Building the Kantorovich potential of four electrons on 8 sites of a square lattice

A finite lattice model has four electrons, at most one per site. The sites are A (1,0), B (1,1), C (2,1), D (0,2), E (1,2), F (2,2), G (3,2), H (2,3):

    A
    B C
  D E F G
      H

The Coulomb pair energy 100/r is rounded to w = 100, 71, 50, 45, 35, 33, 32 at squared distances r² = 1, 2, 4, 5, 8, 9, 10. The mean occupations are ρ = A 0.7, B 0.7, C 0.4, D 0.7, E 0.2, F 0.5, G 0.3, H 0.5. A plan is a mixture of configurations (lists of occupied sites) with these means, and V is the least mean repulsion of any plan. No quantum state with these occupations has less.

The pair energies are
    B   C  D   E   F   G   H
A 100  71 45  50  45  35  32
B     100 71 100  71  45  45
C         45  71 100  71  50
D            100  50  33  45
E                100  50  71
F                    100 100
G                         71

Given any potential u on the sites, call a configuration's repulsion minus its sum of u its net energy. If c is the lowest of the 70 net energies, averaging gives V ≥ c + Σ u_i ρ_i. Start from the Hartree potential Σ_{j≠i} w_ij ρ_j, rounded: u = A 189, B 251, C 262, D 177, E 304, F 256, G 203, H 191. The lowest is ACEG, with c = 348 − 189 − 262 − 304 − 203 = −610, so V ≥ −610 + 881.9 = 271.9.

If every lowest configuration has at most k electrons in a set S, but ρ(S) > k, raising u on S by δ gains δ(ρ(S) − k), until a fuller configuration ties. Each step scans many sets for an S with a large gain. It lists the configurations that are lowest, then one that ties with them soonest and its present net energy.
1. S = ABCDFGH has ρ = 3.8 but gets 3 from ACEG. ACDG has 4 there, at 300 − 189 − 262 − 177 − 203 = −531, so δ = 79. Now u = (268, 330, 341, 256, 304, 335, 282, 270), c = −847, V ≥ 335.1.
2. S = ABDE has ρ = 2.3 but gets 2 from ACDG, ACDH, ACEG. ABDF has 3 there, at 382 − 268 − 330 − 256 − 335 = −807, so δ = 40. Now u = (308, 370, 341, 296, 344, 335, 282, 270), c = −927, V ≥ 347.1.
3. S = FGH has ρ = 1.3 but gets 1 from ABDF, ABDG, ACDG, ACDH, ACEG. ADFG has 2 there, at 308 − 308 − 296 − 335 − 282 = −913, so δ = 14. Now u = (308, 370, 341, 296, 344, 349, 296, 284), c = −941, V ≥ 351.3.
4. S = EFH has ρ = 1.2 but gets at most 1 from ABDF, ABDG, ACDG, ACDH, ACEG, ADFG, BDFG. ACEH has 2 there, at 345 − 308 − 341 − 344 − 284 = −932, so δ = 9. Now u = (308, 370, 341, 296, 353, 358, 296, 293), c = −950, V ≥ 353.1.
5. S = ABCFGH has ρ = 3.1 but gets 3 from ABDF, ACDH, ACEG, ACEH, ADFG, BDFG. ABGH has 4 there, at 328 − 308 − 370 − 296 − 293 = −939, so δ = 11. Now u = (319, 381, 352, 296, 353, 369, 307, 304), c = −983, V ≥ 354.2.
6. S = BC has ρ = 1.1 but gets at most 1 from ABDF, ABGH, ACDH, ACEG, ACEH, ADFG, BDFG. BCDH has 2 there, at 356 − 381 − 352 − 296 − 304 = −977, so δ = 6. Now u = (319, 387, 358, 296, 353, 369, 307, 304), c = −989, V ≥ 354.8.

The lowest configurations can now be mixed into ρ, and such a plan attains the bound:
probability | configuration | repulsion | sum of u
0.3 | ABDF | 100 + 45 + 45 + 71 + 71 + 50 = 382 | 1371
0.2 | ACEH | 71 + 50 + 32 + 71 + 50 + 71 = 345 | 1334
0.2 | BDFG | 71 + 71 + 45 + 50 + 33 + 100 = 370 | 1359
0.1 | ABGH | 100 + 35 + 32 + 45 + 45 + 71 = 328 | 1317
0.1 | ACDH | 71 + 45 + 32 + 45 + 50 + 45 = 288 | 1277
0.1 | BCDH | 100 + 71 + 45 + 45 + 50 + 45 = 356 | 1345
Hence V = 0.3·382 + 0.2·345 + 0.2·370 + 0.1·328 + 0.1·288 + 0.1·356 = 354.8, which is 86 below the mean field, Σ_{i<j} w_ij ρ_i ρ_j = 440.8. Relative to that 86, the gap was 96% initially, 23% after step 1, 4.1% after step 3 and 0.70% after step 5.

An error in the potential leaves the bound valid, at this price:
change | a lowest configuration | change in c | change in Σ u_i ρ_i | loss
u_A + 5 | ABDF | −5 | 3.5 | 1.5
u_A − 5 | BCDH | 0 | −3.5 | 3.5
u_D + 5 | ABDF | −5 | 3.5 | 1.5
u_D − 5 | ABGH | 0 | −3.5 | 3.5
u_H + 5 | ABGH | −5 | 2.5 | 2.5
u_H − 5 | ABDF | 0 | −2.5 | 2.5
u_G + 5 | ABGH | −5 | 1.5 | 3.5
u_G − 5 | ABDF | 0 | −1.5 | 1.5